Three lower bounds compared for a linear rotor in an axial field

(a) A linear rotor has H = L² + V with V = −(1/2) cos θ + cos³θ, in units of its rotational constant. E₀ is its lowest energy with L_z = 2. Bound E₀ by a solvable potential, by a factorization and by Temple's inequality.
(b) As in (a), with V = −cos θ + cos³θ.

Bounds are rounded outwards (lower ones down, upper ones up), and energy variances are rounded up. Gaps, percentages and ratios of misses come from the rounded numbers as printed.

(a) Writing ψ = f(θ) sin²θ e^(2iϕ) turns H into −∇² + V on f, where ∇²f = f″ + 5f′ cot θ, with weight sin⁵θ, and V gains the constant 6. With c = cos θ ∈ [−1, 1] and the constant 6 included, V = c³ − c/2 + 6.

Without V, level n is n(n + 5). Since
  V − 11/2 = c³ − c/2 + 1/2 = (c + 1)[(c − 1/2)² + 1/4] ≥ 0
min–max gives E₀ ≥ 11/2.

For real W(θ), integrating ‖f′ + Wf‖² by parts gives H = A†A + U, with A = d/dθ + W and U = V + div W − W², where div W = W′ + 5W cot θ. As A†A ≥ 0, E₀ ≥ inf U, and a number lies under U if the difference can be written with no negative term. With W = (bc² + a) sin θ, U = b²c⁶ + (2ab − b²)c⁴ + (8b + 1)c³ + (a² − 2ab)c² + (6a − 2b − 1/2)c + 6 − a², and inf U is largest near a = 0.0416 and b = −0.125. For W = (1/24 − c²/8) sin θ,
  div W = c/2 − c³ and W² = −c⁶/64 + 5c⁴/192 − 7c²/576 + 1/576
  U = c⁶/64 − 5c⁴/192 + 7c²/576 + 3455/576
  U − 3455/576 = c⁶/64 − 5c⁴/192 + 7c²/576 = (1/64)c²(c² − 5/6)² + c²/768 ≥ 0
so E₀ ≥ 3455/576 > 5.99826.

Let E₁ be the next level in this sector. Without V, level n is n(n + 5). Since
  V − 11/2 = c³ − c/2 + 1/2 = (c + 1)[(c − 1/2)² + 1/4] ≥ 0
min–max gives E₁ ≥ 6 + 11/2 = 23/2. If E₁ ≥ ρ, then (H − E₀)(H − ρ) ≥ 0, so a state of mean energy η < ρ and variance σ² gives Temple's bounds η − σ²/(ρ − η) ≤ E₀ ≤ η.

For f = 1, (H − 6)f = c³ − c/2. Averaging over the normalized measure, ⟨cⁿ⁺²⟩/⟨cⁿ⟩ = (n + 1)/(n + 7) and odd moments vanish, so ⟨c²⟩ = 1/7, ⟨c⁴⟩ = 1/21 and ⟨c⁶⟩ = 5/231. Then
  (f, (H − 6)f) = ⟨c³ − c/2⟩ = 0
  ‖(H − 6)f‖² = ⟨c⁶ − c⁴ + c²/4⟩ = 5/231 − 1/21 + 1/28 = 3/308
so η = 6 and σ² = 3/308. Thus E₀ ≥ 6 − (3/308)/(23/2 − 6) = 10161/1694 > 5.99822.

So 5.99826 ≤ E₀ ≤ 6.00000, a gap of 0.027% of the height above the bottom of the well (6.50). Numerically (uncertified) E₀ ≈ 5.999098. On the same scale the lower bounds 5.50000, 5.99826 and 5.99822 miss it by 7.7%, 0.013% and 0.014%, and the upper by 0.014%.

(b) With c = cos θ ∈ [−1, 1] and the constant 6 included, V = c³ − c + 6.

Without V, level n is n(n + 5). Since
  V − 28/5 = c³ − c + 2/5 = (c − 3/5)²(c + 11/10) + (1/10)(c − 1/5)² ≥ 0
min–max gives E₀ ≥ 28/5.

With W = (bc² + a) sin θ, U = b²c⁶ + (2ab − b²)c⁴ + (8b + 1)c³ + (a² − 2ab)c² + (6a − 2b − 1)c + 6 − a², and inf U is largest near a = 0.124 and b = −0.127. For W = (1/8 − c²/8) sin θ,
  div W = c − c³ and W² = −c⁶/64 + 3c⁴/64 − 3c²/64 + 1/64
  U = c⁶/64 − 3c⁴/64 + 3c²/64 + 383/64
  U − 383/64 = c⁶/64 − 3c⁴/64 + 3c²/64 = (1/64)c²(c² − 3/2)² + 3c²/256 ≥ 0
so E₀ ≥ 383/64 > 5.98437.

Without V, level n is n(n + 5). Since
  V − 11/2 = c³ − c + 1/2 = (c − 1/2)²(c + 1) + (1/4)(1 − c) ≥ 0
min–max gives E₁ ≥ 6 + 11/2 = 23/2.

For f = 1 + c/8, (H − 6)f = c⁴/8 + c³ − c²/8 − c/4. Averaging over the normalized measure, ⟨cⁿ⁺²⟩/⟨cⁿ⟩ = (n + 1)/(n + 7) and odd moments vanish, so ⟨c²⟩ = 1/7, ⟨c⁴⟩ = 1/21, ⟨c⁶⟩ = 5/231 and ⟨c⁸⟩ = 5/429. Then
  ‖f‖² = ⟨c²/64 + c/4 + 1⟩ = 1/448 + 1 = 449/448
  (f, (H − 6)f) = ⟨c⁵/64 + c⁴/4 + 63c³/64 − 5c²/32 − c/4⟩ = 1/84 − 5/224 = −1/96
  ‖(H − 6)f‖² = ⟨c⁸/64 + c⁷/4 + 31c⁶/32 − 5c⁵/16 − 31c⁴/64 + c³/16 + c²/16⟩ = 5/27456 + 155/7392 − 31/1344 + 1/112 = 337/48048
so η = 6 + (−1/96)/(449/448) = 8068/1347 and σ² = (337/48048)/(449/448) − (14/1347)² < 0.0069. Thus E₀ ≥ 8068/1347 − 0.0069/(23/2 − 8068/1347) > 5.98835.

So 5.98835 ≤ E₀ ≤ 5.98961, a gap of 0.020% of the height above the bottom of the well (6.37). Numerically (uncertified) E₀ ≈ 5.989192. On the same scale the lower bounds 5.60000, 5.98437 and 5.98835 miss it by 6.1%, 0.076% and 0.013%, and the upper by 0.0066%. Here Temple's inequality comes 0.004822/0.000842 ≈ 5.7 times closer than the factorization.